Three to six bosons with gravity and Yukawa repulsion in two dimensions: energy bounds

N bosons move in the two-dimensional continuum at zero total momentum, with H = Σpᵢ²/2m + Σv(rᵢⱼ) and
v(r) = −1/r + exp(−2r)/r.
Units are ħ = m = 1. Bound the ground-state energy E for N = 3 to 6, and decide which clusters are stable.

Bounds and ranges are rounded outwards (lower ends down, upper ends up), with pair levels rounded down, and ⟨h⟩ and its terms up. Percentages come from the printed numbers, and those after ≤ are rounded up.

Pair bounds. E is at least the number of pairs times the lowest level of h = −a∇² + v. Dropping each pair's overall motion gives a = 1/(N − 1); the Hall–Post identity Σ(pᵢ − pⱼ)² = NΣpᵢ² − (Σpᵢ)² drops nothing and gives a = 2/N. From above, exp(−Σrᵢⱼ²/2Ns) gives each pair ⟨h⟩ = a/2s + ⟨v⟩. Percentages are gaps to the best upper bound, relative to its size.

N = 3. With a = 0.5, E ≥ 3 × (−0.6009) = −1.8027 (15%); with a ≈ 0.6667, E ≥ 3 × (−0.5291) = −1.5873 (1.2%, 0.01 s). At s = 1.33, E ≤ 3 × (0.2507 − 0.7592) = −1.5255; a function of Σrᵢⱼ² reaches −1.5621.

N = 4. With a ≈ 0.3333, E ≥ 6 × (−0.7050) = −4.2300 (19%); with a = 0.5, E ≥ 6 × (−0.6009) = −3.6054 (1.3%, 0.02 s). At s = 0.963, E ≤ 6 × (0.2597 − 0.8417) = −3.4920; a function of Σrᵢⱼ² reaches −3.5402.

N = 5. With a = 0.25, E ≥ 10 × (−0.7795) = −7.7950 (20%); with a = 0.4, E ≥ 10 × (−0.6579) = −6.5790 (1.3%, 0.02 s). At s = 0.759, E ≤ 10 × (0.2636 − 0.9040) = −6.4040; a function of Σrᵢⱼ² reaches −6.4623.

N = 6. With a = 0.2, E ≥ 15 × (−0.838) = −12.570 (21%); with a ≈ 0.3333, E ≥ 15 × (−0.705) = −10.575 (1.4%, 0.02 s). At s = 0.629, E ≤ 15 × (0.2650 − 0.9536) = −10.3290; a function of Σrᵢⱼ² reaches −10.3965.

Upper bounds from sums of K Gaussians exp(−Σcᵢⱼrᵢⱼ²), symmetrized as needed:
system | K | E ≤ | gap to the best lower bound | time
N = 3 | 1 | −1.525 | 4.0% | 0.01 s
N = 3 | 4 | −1.569 | 1.2% | 0.1 s
N = 3 | 12 | −1.569 | 1.2% | 0.7 s
N = 3 | 32 | −1.569 | 1.2% | 3.1 s
N = 4 | 1 | −3.492 | 3.2% | 0.02 s
N = 4 | 4 | −3.558 | 1.3% | 0.4 s
N = 4 | 10 | −3.558 | 1.3% | 2.2 s
N = 4 | 24 | −3.558 | 1.3% | 12 s
N = 5 | 1 | −6.405 | 2.7% | 0.04 s
N = 5 | 2 | −6.491 | 1.4% | 0.8 s
N = 5 | 6 | −6.492 | 1.3% | 8.4 s
N = 5 | 14 | −6.492 | 1.3% | 41 s
N = 6 | 1 | −10.33 | 2.3% | 0.3 s
N = 6 | 2 | −10.43 | 1.4% | 10 s
N = 6 | 4 | −10.43 | 1.4% | 37 s
N = 6 | 7 | −10.43 | 1.4% | 109 s
Temple's inequality is not used, as it needs ⟨H²⟩, which for this potential and these states was not available in closed form.

Uncertified moments, in h's lowest level / in the last trial state:
N | ⟨T⟩ | rms r | R: probability of r < R
3 | 0.7359 / 0.7406 | 1.760 / 1.719 | 0.47: 0.100 / 0.094; 1.3: 0.496 / 0.489; 3.3: 0.952 / 0.961
4 | 1.520 / 1.536 | 1.487 / 1.441 | 0.4: 0.098 / 0.090; 1.1: 0.491 / 0.481; 2.7: 0.945 / 0.959
5 | 2.572 / 2.604 | 1.312 / 1.269 | 0.36: 0.100 / 0.091; 0.99: 0.499 / 0.488; 2.4: 0.948 / 0.963
6 | 3.883 / 3.936 | 1.189 / 1.149 | 0.33: 0.100 / 0.090; 0.9: 0.498 / 0.486; 2.2: 0.951 / 0.966
Dividing ⟨h⟩'s excess by h's even-parity gap bounds the chance that a pair is outside that level: (−0.52300 + 0.5291)/0.4156 ≤ 1.5% for N = 3, (−0.59300 + 0.6009)/0.4591 ≤ 1.8% for N = 4, (−0.64920 + 0.6579)/0.4902 ≤ 1.8% for N = 5 and (−0.6953 + 0.705)/0.513 ≤ 1.9% for N = 6.

Results. Two particles have energy in [−0.43286, −0.43285]. For N = 3, −1.5873 ≤ E ≤ −1.569: it is 1.136 to 1.155 below its lowest break-up threshold. For N = 4, −3.6054 ≤ E ≤ −3.558: it is 1.970 to 2.037 below its lowest break-up threshold. For N = 5, −6.5790 ≤ E ≤ −6.492: it is 2.88 to 3.03 below its lowest break-up threshold. For N = 6, −10.575 ≤ E ≤ −10.43: it is 3.85 to 4.09 below its lowest break-up threshold.